BeC₃²¹⁺ as a rhombus, lowest π state: a two-sided bound from Temple's inequality, with the next level bounded by Sturmians

An electron moves around these fixed nuclei, with positions (x, y, z) in bohr:
  1: charge 4 at (0.633, 0, 0)
  2: charge 6 at (−0.411, 0, 0)
  3: charge 6 at (0.111, 0.3, 0)
  4: charge 6 at (0.111, −0.3, 0)
E is the lowest level that is odd in z. In atomic units, without the constant repulsion between the nuclei, H = −∇²/2 + V, where V is the sum over the nuclei of −(charge)/(distance from the nucleus). The lowest such state is χ = z times a positive function, as it has no nodes beyond those that its symmetry forces. Since ∇²χ = 0, ∇²(χf) = χΔf, where Δf = ∇²f + 2∇χ·∇f/χ.
A variational calculation with many Gaussians gives E ≈ −28.382 (computed). It guides the search, but the proof does not rely on it. The task is to bound E from both sides, without a basis set. Proved bounds are rounded outwards at each step, and the window comes from the printed bounds.

Let E₁ be the next level among states that are odd in z and even in y, as the lowest one is. On these states (H − E)(H − E₁) ≥ 0, as no level lies between. For a trial state with mean ⟨H⟩ < E₁ and variance σ² = ⟨H²⟩ − ⟨H⟩², that gives
  ⟨H⟩ − σ²/(E₁ − ⟨H⟩) ≤ E ≤ ⟨H⟩ (Temple's inequality).
E₁ may be replaced by a proved lower bound that is still above ⟨H⟩, but not by a variational estimate, which is too high. So first bound E₁ from below.

Let T = (k² − ∇²)/2. By the Birman–Schwinger principle, H has as many levels below −k²/2 as −kT⁻¹V has eigenvalues above k. For one nucleus of charge Z, that operator's eigenvalues are Z/n, and its eigenfunctions are the Sturmians of shell n, which are hydrogen-like orbitals that all have the exponent k. Keep the shells n ≤ N on each nucleus, and raise its other eigenvalues to Z/(N + 1). In the inner product ⟨f|T|g⟩, that gives
  −kT⁻¹V ≤ C + F,
where the number C is the sum of Z/(N + 1) over the nuclei, and F is the sum of Z(1/n − 1/(N + 1)) times the projection on each shell that is kept. F has finite rank, so its eigenvalues are those of a small matrix of the Sturmians' overlaps. These are polynomials times exponentials, such as (1 + kR) exp(−kR) for two 1s Sturmians a distance R apart. If C plus F's second largest eigenvalue on these states is at most k, then E₁ ≥ −k²/2. Each step tries one more shell on each group of nuclei, up to N = 3, and keeps the best if it gains enough. Here are the smallest such k, rounded up, as shells are added, where N is listed for the groups of nuclei {1}, {2} and {3, 4}:
  N | size of the matrix | C | k | F's two largest eigenvalues | −k²/2, rounded down
  2, 2, 2 | 3 | 7.333 | 8.25 | 1.216, 0.915 | −34.1
  3, 2, 2 | 5 | 7.000 | 8 | 1.324, 0.993 | −32.0
  2, 3, 2 | 5 | 6.833 | 8 | 1.594, 1.163 | −32.0
  2, 2, 3 | 6 | 6.333 | 7.46 | 1.951, 1.125 | −27.9 (kept)
  3, 2, 3 | 8 | 6.000 | 7.24 | 2.131, 1.239 | −26.3 (kept)
  2, 3, 3 | 8 | 5.833 | 7.29 | 2.262, 1.451 | −26.6
  3, 3, 3 | 10 | 5.500 | 7.04 | 2.439, 1.537 | −24.8 (kept)
At k = 7.04, the condition was verified in interval arithmetic, which proves E₁ ≥ −24.8.

Terms that are alike share a coefficient, and are written as sums:
  Σ is over all the nuclei
  Σ_A is over nucleus 1
  Σ_B is over nucleus 2
  Σ_C is over nuclei 3 and 4
  Σ_K is over the pairs (1, 3) and (1, 4), 0.60 apart
  Σ_L is over the pairs (2, 3) and (2, 4), 0.60 apart
  Σ_M is over the pair (3, 4), 0.60 apart
  Σ_T is over the triple (1, 3, 4)
  Σ_U is over the triple (2, 3, 4)
Inside a sum, a, b and d are the electron's distances from the first, second and third nucleus. So |∇a| = 1 and Δa = 4/a, and c = ∇a·∇b is the cosine of the angle between the directions to the two nuclei. Also r² = x² + y² + z².

Now take ψ = χP, with P a combination of Slater-like functions, so that Hψ = χ(VP − ΔP/2). The variance is the mean square of Hψ/ψ − ⟨H⟩, the deviation of the local energy. The tables of regions show where that is large, but do not steer the search. Each round scans a fixed list of functions, with exponents and constants sized from the variational calculation, skipping any that are nearly combinations of those in use. Of the candidates that do not raise ⟨H⟩ too far, it keeps the one that gives the least σ². The others shown are sampled afterwards, favouring a low σ² or ⟨H⟩ but leaving out near-ties with the one kept. These rounds are only computed, and the last state is then treated rigorously.

Using the computed E, draw an exponent at random near 0.9√(−2E), and round it. Start with equal orbitals on all the nuclei, P = Σ(exp(−7.1a)).
Then ⟨H⟩ ≈ −24.38 and σ² ≈ 210. As ⟨H⟩ is above −24.8, this gives no lower bound yet.

Round 1. The variance comes from these regions:
  region | probability | share of σ² | mean deviation there
  within 0.2 of nucleus 1 | 3% | 30% | 40
  within 0.2 of nucleus 2 | 3% | 16% | 27
  within 0.2 of nucleus 3 or 4 | 6% | 26% | 22
  elsewhere | 88% | 28% | −4
Some of the candidates have these Laplacians:
  f = Σ_C(a² exp(−20a)), Δf = Σ_C((10 − 160a + 400a²) exp(−20a)).
  f = Σ_M(exp(−3.55a − 3.55b)), Δf = Σ_M((−14.2/a − 14.2/b + 25.205(1 + c)) exp(−3.55a − 3.55b)).
  f = Σ_M(exp(−7.1a − 3.55b) + exp(−3.55a − 7.1b)), Δf = Σ_M((−28.4/a − 14.2/b + 12.6025(5 + 4c)) exp(−7.1a − 3.55b) + (−14.2/a − 28.4/b + 12.6025(5 + 4c)) exp(−3.55a − 7.1b)).
  f = Σ_M((a + b) exp(−3.55a − 3.55b)), Δf = Σ_M((4/a − 14.2(a + b)/a + 4/b − 14.2(a + b)/b − 14.2(1 + c) + 25.205(1 + c)(a + b)) exp(−3.55a − 3.55b)).
  f = Σ_A(exp(−7.1a)/(1 + a)), Δf = Σ_A((−28.4/(a(1 + a)) + 50.41/(1 + a) − 4/(a(1 + a)²) + 14.2/(1 + a)² + 2/(1 + a)³) exp(−7.1a)).
With the coefficients that minimize σ² for each of the 90 candidates, the results include:
  function | its coefficient | ⟨H⟩ | σ²
  Σ_C(a² exp(−20a)) | no gain (meaning under about 1%)
  Σ_U(exp(−2.4a − 2.4b − 2.4d)) | 53 | −27.76 | 11.4
  Σ_M(exp(−3.55a − 3.55b)) | 40 | −27.57 | 22.1
  Σ_M(exp(−7.1a − 3.55b) + exp(−3.55a − 7.1b)) | 4.0 | −25.09 | 194
  Σ_M((a + b) exp(−3.55a − 3.55b)) | 38 | −28.10 | 4.55
  Σ_A(exp(−7.1a)/(1 + a)) | −0.77 | −25.36 | 168
Keep Σ_M((a + b) exp(−3.55a − 3.55b)). Rounded, P = Σ(exp(−7.1a)) + 40 Σ_M((a + b) exp(−3.55a − 3.55b)).
Then ⟨H⟩ ≈ −28.1 and σ² ≈ 4.6. Temple's correction is about 4.6/3.3 ≈ 1.4.

Round 2. The variance comes from these regions:
  region | probability | share of σ² | mean deviation there
  within 0.2 of nucleus 1 | under 0.5% | 5% | 3
  within 0.2 of nucleus 2 | under 0.5% | 5% | −8
  within 0.2 of nucleus 3 or 4 | 3% | 3% | −1.0
  in between | 96% | 86% | within ±0.05
  over 1 from every nucleus | 1% | 1% | 2.1
Some of the candidates have these Laplacians:
  f = Σ_L(b exp(−7.1a)), Δf = Σ_L((4/b − 28.4b/a + 50.41b − 14.2c) exp(−7.1a)).
  f = Σ_L(exp(−3.55a − 3.55b)), Δf = Σ_L((−14.2/a − 14.2/b + 25.205(1 + c)) exp(−3.55a − 3.55b)).
  f = Σ_L(b² exp(−7.1a)), Δf = Σ_L((10 − 28.4b²/a + 50.41b² − 28.4bc) exp(−7.1a)).
  f = z² exp(−10√(0.2 + r²)), Δf = (6 + 100r²z²/(0.2 + r²) + 10r²z²/((0.2 + r²)√(0.2 + r²)) − 90z²/√(0.2 + r²)) exp(−10√(0.2 + r²)).
  f = Σ_L(ab exp(−5a − 5b)), Δf = Σ_L((4a/b + 4b/a − 10a(3 + c) − 10b(3 + c) + 2c + 50ab(1 + c)) exp(−5a − 5b)).
With the coefficients that minimize σ² for each of the 89 candidates, the results include:
  function | its coefficient | ⟨H⟩ | σ²
  Σ_L(b exp(−7.1a)) | no gain
  Σ_U(exp(−2.4a − 2.4b − 2.4d)) | 24 | −28.336 | 1.32
  Σ_L(exp(−3.55a − 3.55b)) | 12 | −28.319 | 1.55
  Σ_L(b² exp(−7.1a)) | no gain
  z² exp(−10√(0.2 + r²)) | −450 | −28.107 | 3.48
  Σ_L(ab exp(−5a − 5b)) | 59 | −28.253 | 3.51
Keep Σ_U(exp(−2.4a − 2.4b − 2.4d)). Rounded, P = Σ(exp(−7.1a)) + 30 Σ_M((a + b) exp(−3.55a − 3.55b)) + 24 Σ_U(exp(−2.4a − 2.4b − 2.4d)).
Then ⟨H⟩ ≈ −28.34 and σ² ≈ 1.3. Temple's correction is about 1.3/3.5 ≈ 0.37.

Round 3. The variance comes from these regions:
  region | probability | share of σ² | mean deviation there
  within 0.2 of nucleus 1 | under 0.5% | 14% | 3
  within 0.2 of nucleus 2 | 1% | 2% | −1.4
  within 0.2 of nucleus 3 or 4 | 3% | 2% | −0.4
  in between | 96% | 81% | within ±0.05
  over 1 from every nucleus | under 0.5% | 1% | 1.5
Some of the candidates have these Laplacians:
  f = x² exp(−10√(0.2 + r²)), Δf = (2 + 100r²x²/(0.2 + r²) + 10r²x²/((0.2 + r²)√(0.2 + r²)) − 90x²/√(0.2 + r²)) exp(−10√(0.2 + r²)).
  f = Σ_C(exp(−7.1a)/(0.5 + a)), Δf = Σ_C((−28.4/(a(0.5 + a)) + 50.41/(0.5 + a) − 4/(a(0.5 + a)²) + 14.2/(0.5 + a)² + 2/(0.5 + a)³) exp(−7.1a)).
  f = Σ_L(exp(−7.1b)/(0.5 + a)), Δf = Σ_L((−28.4/(b(0.5 + a)) + 50.41/(0.5 + a) − 4/(a(0.5 + a)²) + 14.2c/(0.5 + a)² + 2/(0.5 + a)³) exp(−7.1b)).
  f = Σ_K(exp(−1.42a − 5.68b)), Δf = Σ_K((−5.68/a − 22.72/b + 2.0164(17 + 8c)) exp(−1.42a − 5.68b)).
  f = Σ_K(ab exp(−5a − 5b)), Δf = Σ_K((4a/b + 4b/a − 10a(3 + c) − 10b(3 + c) + 2c + 50ab(1 + c)) exp(−5a − 5b)).
  f = r² exp(−7.1√(0.5 + r²)), Δf = (10 + 50.41r⁴/(0.5 + r²) + 7.1r⁴/((0.5 + r²)√(0.5 + r²)) − 63.9r²/√(0.5 + r²)) exp(−7.1√(0.5 + r²)).
With the coefficients that minimize σ² for each of the 88 candidates, the results include:
  function | its coefficient | ⟨H⟩ | σ²
  x² exp(−10√(0.2 + r²)) | 670 | −28.367 | 0.572
  Σ_C(exp(−7.1a)/(0.5 + a)) | no gain
  Σ_L(exp(−7.1b)/(0.5 + a)) | no gain
  Σ_K(exp(−1.42a − 5.68b)) | 1.9 | −28.337 | 1.12
  Σ_K(ab exp(−5a − 5b)) | 41 | −28.348 | 0.923
  r² exp(−7.1√(0.5 + r²)) | −22 | −28.337 | 1.29
Keep x² exp(−10√(0.2 + r²)). Rounded, P = Σ(exp(−7.1a)) + 30 Σ_M((a + b) exp(−3.55a − 3.55b)) + 25 Σ_U(exp(−2.4a − 2.4b − 2.4d)) + 700x² exp(−10√(0.2 + r²)).
Then ⟨H⟩ ≈ −28.37 and σ² ≈ 0.57. Temple's correction is about 0.57/3.6 ≈ 0.16.

Round 4. The variance comes from these regions:
  region | probability | share of σ² | mean deviation there
  within 0.2 of nucleus 1 | under 0.5% | 24% | 2
  within 0.2 of nucleus 2 | 1% | 1% | −0.6
  within 0.2 of nucleus 3 or 4 | 3% | 8% | −1.0
  in between | 96% | 66% | within ±0.05
  over 1 from every nucleus | under 0.5% | 1% | 1.3
Some of the candidates have these Laplacians:
  f = Σ_A(exp(−7.1a)/(0.5 + a)), Δf = Σ_A((−28.4/(a(0.5 + a)) + 50.41/(0.5 + a) − 4/(a(0.5 + a)²) + 14.2/(0.5 + a)² + 2/(0.5 + a)³) exp(−7.1a)).
  f = Σ_A(a² exp(−7.1a)), Δf = Σ_A((10 − 56.8a + 50.41a²) exp(−7.1a)).
  f = Σ_K(b² exp(−7.1a)), Δf = Σ_K((10 − 28.4b²/a + 50.41b² − 28.4bc) exp(−7.1a)).
  f = Σ_B(a exp(−10a)), Δf = Σ_B((4/a − 60 + 100a) exp(−10a)).
With the coefficients that minimize σ² for each of the 87 candidates, the results include:
  function | its coefficient | ⟨H⟩ | σ²
  Σ_T(abd exp(−2.4a − 2.4b − 2.4d)) | −13 | −28.373 | 0.482
  Σ_A(exp(−7.1a)/(0.5 + a)) | −0.23 | −28.370 | 0.434
  Σ_A(a² exp(−7.1a)) | no gain
  Σ_L(b exp(−7.1a)) | 0.14 | −28.367 | 0.561
  Σ_C(exp(−7.1a)/(0.5 + a)) | 0.15 | −28.369 | 0.532
  Σ_K(b² exp(−7.1a)) | −0.50 | −28.370 | 0.414
  Σ_B(a exp(−10a)) | no gain
Keep Σ_K(b² exp(−7.1a)). Rounded, P = Σ(exp(−7.1a)) + 25 Σ_M((a + b) exp(−3.55a − 3.55b)) + 20 Σ_U(exp(−2.4a − 2.4b − 2.4d)) + 500x² exp(−10√(0.2 + r²)) − 0.5 Σ_K(b² exp(−7.1a)).
Then ⟨H⟩ ≈ −28.37 and σ² ≈ 0.42. Temple's correction is about 0.42/3.6 ≈ 0.12.

Round 5. The variance comes from these regions:
  region | probability | share of σ² | mean deviation there
  within 0.2 of nucleus 1 | under 0.5% | 10% | 0.4
  within 0.2 of nucleus 2 | 1% | 3% | 0.3
  within 0.2 of nucleus 3 or 4 | 3% | 8% | −0.3
  in between | 96% | 77% | within ±0.05
  over 1 from every nucleus | under 0.5% | 2% | 1.2
Some of the candidates have these Laplacians:
  f = Σ_A(a exp(−7.1a)), Δf = Σ_A((4/a − 42.6 + 50.41a) exp(−7.1a)).
  f = x exp(−10√(0.2 + r²)), Δf = (100r²x/(0.2 + r²) + 10r²x/((0.2 + r²)√(0.2 + r²)) − 70x/√(0.2 + r²)) exp(−10√(0.2 + r²)).
  f = Σ_K(exp(−3.55a − 3.55b)), Δf = Σ_K((−14.2/a − 14.2/b + 25.205(1 + c)) exp(−3.55a − 3.55b)).
  f = Σ_L(exp(−7.1a − 3.55b)), Δf = Σ_L((−28.4/a − 14.2/b + 12.6025(5 + 4c)) exp(−7.1a − 3.55b)).
  f = Σ_K((b² − a²) exp(−10b)), Δf = Σ_K((40a²/b − 80b − 100a² + 40ac + 100b²) exp(−10b)).
With the coefficients that minimize σ² for each of the 86 candidates, the results include:
  function | its coefficient | ⟨H⟩ | σ²
  Σ_A(a exp(−7.1a)) | 1.8 | −28.372 | 0.322
  x exp(−10√(0.2 + r²)) | 29 | −28.370 | 0.404
  Σ_K(ab exp(−5a − 5b)) | 20 | −28.373 | 0.333
  Σ_K(exp(−3.55a − 3.55b)) | 1.5 | −28.372 | 0.315
  Σ_L(exp(−7.1a − 3.55b)) | −0.80 | −28.371 | 0.394
  Σ_K((b² − a²) exp(−10b)) | no gain
Keep Σ_K(exp(−3.55a − 3.55b)). Rounded, P = Σ(exp(−7.1a)) + 27 Σ_M((a + b) exp(−3.55a − 3.55b)) + 24 Σ_U(exp(−2.4a − 2.4b − 2.4d)) + 500x² exp(−10√(0.2 + r²)) − 0.7 Σ_K(b² exp(−7.1a)) + 1.5 Σ_K(exp(−3.55a − 3.55b)).
Then ⟨H⟩ ≈ −28.371 and σ² ≈ 0.32. Temple's correction is about 0.32/3.6 ≈ 0.089.

Round 6. The variance comes from these regions:
  region | probability | share of σ² | mean deviation there
  within 0.2 of nucleus 1 | under 0.5% | 11% | 2.0
  within 0.2 of nucleus 2 | 1% | 2% | −0.3
  within 0.2 of nucleus 3 or 4 | 3% | 6% | −0.5
  in between | 96% | 79% | within ±0.05
  over 1 from every nucleus | under 0.5% | 2% | 1.1
Some of the candidates have these Laplacians:
  f = Σ_A(exp(−10a)), Δf = Σ_A((100 − 40/a) exp(−10a)).
  f = y² exp(−10√(0.2 + r²)), Δf = (2 + 100r²y²/(0.2 + r²) + 10r²y²/((0.2 + r²)√(0.2 + r²)) − 90y²/√(0.2 + r²)) exp(−10√(0.2 + r²)).
  f = z² exp(−7.1√(0.2 + r²))/(0.2 + r²), Δf = (6/(0.2 + r²) − 63.9z²/((0.2 + r²)√(0.2 + r²)) − 18z²/(0.2 + r²)² + 50.41r²z²/(0.2 + r²)² + 35.5r²z²/((0.2 + r²)²√(0.2 + r²)) + 8r²z²/(0.2 + r²)³) exp(−7.1√(0.2 + r²)).
  f = Σ_K(b exp(−7.1a)), Δf = Σ_K((4/b − 28.4b/a + 50.41b − 14.2c) exp(−7.1a)).
With the coefficients that minimize σ² for each of the 85 candidates, the results include:
  function | its coefficient | ⟨H⟩ | σ²
  Σ_T(abd exp(−2.4a − 2.4b − 2.4d)) | −5.4 | −28.3728 | 0.299
  Σ_L(exp(−3.55a − 3.55b)) | 1.5 | −28.3729 | 0.298
  Σ_A(exp(−10a)) | −0.50 | −28.3725 | 0.231
  y² exp(−10√(0.2 + r²)) | 210 | −28.3753 | 0.249
  z² exp(−7.1√(0.2 + r²))/(0.2 + r²) | −3.8 | −28.3718 | 0.302
  Σ_K(b exp(−7.1a)) | −0.95 | −28.3720 | 0.242
Keep Σ_A(exp(−10a)). Rounded, P = Σ(exp(−7.1a)) + 25 Σ_M((a + b) exp(−3.55a − 3.55b)) + 23 Σ_U(exp(−2.4a − 2.4b − 2.4d)) + 400x² exp(−10√(0.2 + r²)) − 0.3 Σ_K(b² exp(−7.1a)) + 2 Σ_K(exp(−3.55a − 3.55b)) − 0.5 Σ_A(exp(−10a)).
Then ⟨H⟩ ≈ −28.370 and σ² ≈ 0.24. Temple's correction is about 0.24/3.6 ≈ 0.067.
One more round still finds a gain, but only six rounds were planned, so stop here.

For the last state kept, integration with interval arithmetic on boxes, with separate bounds at the nuclei and far away, gives −28.3749 ≤ ⟨H⟩ ≤ −28.3655 and σ² ≤ 0.243. Temple's correction is at most 0.243/3.56 ≤ 0.0683, which proves −28.4432 ≤ E ≤ −28.3655, a window of 0.078.